Stretching zero-point energy of ethyl azide

Consider the 9 bonds of ethyl azide (SMILES CCN=[N+]=[N-]), with the dihedral C–C–N–N near 75°, leaving out all other motion: 1 is C–C (1.527 Å, a = 1.78 Å⁻¹); 2 is C–N (1.473 Å, a = 1.96 Å⁻¹); 3 is N–N (1.226 Å, a = 2.63 Å⁻¹); 4 is N–N (1.140 Å, a = 2.45 Å⁻¹); 5 is C–H (1.106 Å, a = 1.98 Å⁻¹); 6 is C–H (1.099 Å, a = 1.94 Å⁻¹); 7 is C–H (1.101 Å, a = 1.93 Å⁻¹); 8 is C–H (1.102 Å, a = 1.93 Å⁻¹); 9 is C–H (1.102 Å, a = 1.93 Å⁻¹). With Δrᵢ a bond's extension and aᵢ its Morse parameter, let xᵢ = aᵢΔrᵢ ∈ ℝ, pᵢ = −i∂/∂xᵢ and yᵢ = 1 − exp(−xᵢ). Wilson's kinetic matrix and B3LYP/def2-SVP force constants, rounded and without couplings under 0.4%, give symmetric matrices g and f. In cm⁻¹, H = p·gp + y·fy, with

p·gp = 8.902p₁² + 10.02p₂² + 16.65p₃² + 14.45p₄² + 71.08p₅² + 68.24p₆² + 67.54(p₇² + p₈² + p₉²) − 3.873p₁p₂ − 3.476p₁p₅ − 3.372p₁p₆ − 3.432p₁p₇ − 3.339p₁p₈ − 3.52p₁p₉ − 5.813p₂p₃ − 3.733p₂p₅ − 2.823p₂p₆ − 15.41p₃p₄ − 3.161p₅p₆ − 3.294p₇p₈ − 3.257p₇p₉ − 3.197p₈p₉,
y·fy = 35130y₁² + 30590y₂² + 42490y₃² + 80830y₄² + 32470y₅² + 35730y₆² + 35970y₇² + 35720y₈² + 35580y₉² + 4695y₁y₂ − 456y₁y₃ + 1190y₁y₅ + 1227y₁y₆ + 945.3y₁y₇ + 731.1y₁y₈ + 1066y₁y₉ + 2693y₂y₃ − 1618y₂y₄ + 2225y₂y₅ + 1576y₂y₆ + 9229y₃y₄ + 499.9y₄y₅ + 494.4y₅y₆ + 313.2y₇y₉ + 303.6y₈y₉.

Bound its lowest eigenvalue E. All claims are about this model, not about experiment.

Bounds, including any figure marked "at least", are rounded outwards (lower ones down, upper ones up); within lower bounds, ε and d·η/2 are rounded up, and the bonds' energies down. The percentages below come from the printed numbers.

Uncoupled, each bond would be a Morse oscillator with energy √(gᵢᵢfᵢᵢ) − gᵢᵢ/4, in all 556.995 + 551.130 + 836.943 + 1077.125 + 1501.430 + 1544.419 + 1541.773 + 1536.347 + 1533.300 = 10679.462. Since |2gᵢⱼpᵢpⱼ| ≤ ε(gᵢᵢpᵢ² + gⱼⱼpⱼ²) for ε = |gᵢⱼ|/√(gᵢᵢgⱼⱼ), and likewise for f, paying for the cross terms leaves the shares (0.444, 0.444, 0.277, 0.503, 0.837, 0.854, 0.88, 0.882, 0.879) of the gᵢᵢ and (0.845, 0.813, 0.877, 0.899, 0.933, 0.95, 0.981, 0.984, 0.974) of the fᵢᵢ. So E ≥ 341.54 + 331.51 + 413.4 + 724.93 + 1327.63 + 1391.88 + 1433.33 + 1432.1 + 1419.51 = 8815.83, and with one quantum in bond 2 the next level is at least 9472.19.

Completing a square with any vector field F(x) gives p·gp ≥ div F − F·g⁻¹F. Take F = N(y − η) for a matrix N with diagonal d, so that div F = Σdᵢ(1 − yᵢ), and put η = f⁻¹d/2. What remains is a quadratic form, and

E ≥ tr N − d·η/2 whenever f − Nᵀg⁻¹N ⪰ 0.

For N = diag(369.7, 365.3, 507, 787.8, 1440, 1485, 1483.2, 1478.3, 1478.2) that matrix has the pivots 18500, 15300, 19500, 9710, 2480, 2000, 2730, 1940, 1.26, and E ≥ 9394.5 − 81.03. The choice N = √(gf) makes the matrix vanish. Its trace is half the sum of the harmonic frequencies 963.9, 1143.3, 1405.7, 2317.3, 3029.3, 3041.1, 3128.4, 3131.1, 3150.4, which before their rounding is at least 10655.31. It has d = (547.88, 537.19, 788.05, 1043.68, 1517.96, 1560.54, 1557.98, 1552.60, 1549.44) and η = (0.00580, 0.00674, 0.00844, 0.00597, 0.0228, 0.0214, 0.0215, 0.0216, 0.0215), whose unrounded values give d·η/2 ≤ 94.04.

From above, take the product of exp(−bᵢ(1 − mᵢ)xᵢ + bᵢyᵢ), with b = (62.82, 55.25, 50.52, 74.79, 21.37, 22.88, 23.08, 23, 22.95) and means ⟨y⟩ = m = (0.00595, 0.00698, 0.00904, 0.00617, 0.0228, 0.0214, 0.0215, 0.0216, 0.0215). Its energy is 5293.70 (kinetic) + 5293.85 (variances) + 94.91 (m·fm). Ritz's method multiplies it by polynomials in y. Each distance below is to the best opposite bound, 10561.27 or 10561.75, relative to the anharmonic correction 94.04.

method | bound | distance | time
N diagonal | ≥ 9313.47 | 1330% | 70 ms
N on bonds that meet (37 entries) | ≥ 10510.3 | 55% | 90 ms
N full (81 entries) | ≥ 10561.27 | 0.51% | 70 ms
degree 0 (1 function) | ≤ 10682.5 | 129% | 80 ms
degree 2 (55 functions) | ≤ 10570.1 | 9.4% | 100 ms
degree 4 (715 functions) | ≤ 10562.4 | 1.2% | 200 ms
degree 6 (5005 functions) | ≤ 10561.75 | 0.51% | 600 ms

Temple's inequality cannot start, since 9472.19 is 1090 below the trial energy. So 10561.27 ≤ E ≤ 10561.75 for ethyl azide, and the uncoupled value is too high by at least 110.

Forcing some entries of N to zero, and maximizing its trace again, shows what the 5 kinds of pair with the largest |NᵢⱼNⱼᵢ| are worth; the loss is the fall in the lower bound. Couplings are relative to the geometric mean of the diagonal, and the correlation of the y's is the Ritz state's.

pairs | bonds | in g | in f | correlation | loss
(3,4) | N–N, N–N | −0.497 | 0.079 | −0.300 | 410
(2,3) | C–N, N–N | −0.225 | 0.037 | −0.140 | 110
(1,2) | C–C, C–N | −0.205 | 0.072 | −0.143 | 75
(2,4) | C–N, N–N | 0 | −0.016 | −0.002 | 25
(1,8) | C–C, C–H | −0.068 | 0.010 | −0.035 | 46

For other masses, recalculate the full N, and the Ritz value at degree 6 with b and m adapted to the new g. A deuteron on bond 5 makes g₅₅ = 38.32 and 10163.22 ≤ E ≤ 10163.72. A deuteron on bond 6 makes g₆₆ = 36.79 and 10152.20 ≤ E ≤ 10152.69. A deuteron on bond 7 makes g₇₇ = 36.41 and 10153.56 ≤ E ≤ 10154.05. A deuteron on bond 8 makes g₈₈ = 36.41 and 10155.08 ≤ E ≤ 10155.57. A deuteron on bond 9 makes g₉₉ = 36.41 and 10155.72 ≤ E ≤ 10156.20. In this model deuterium therefore prefers bond 6 (C–H), by at least 0.87 cm⁻¹.

Gaps and ratios use the printed bounds unless stated. Intermediate decimals and uncertified values are each rounded from full precision. The final lower bound is that of the full N, kept to eight decimals.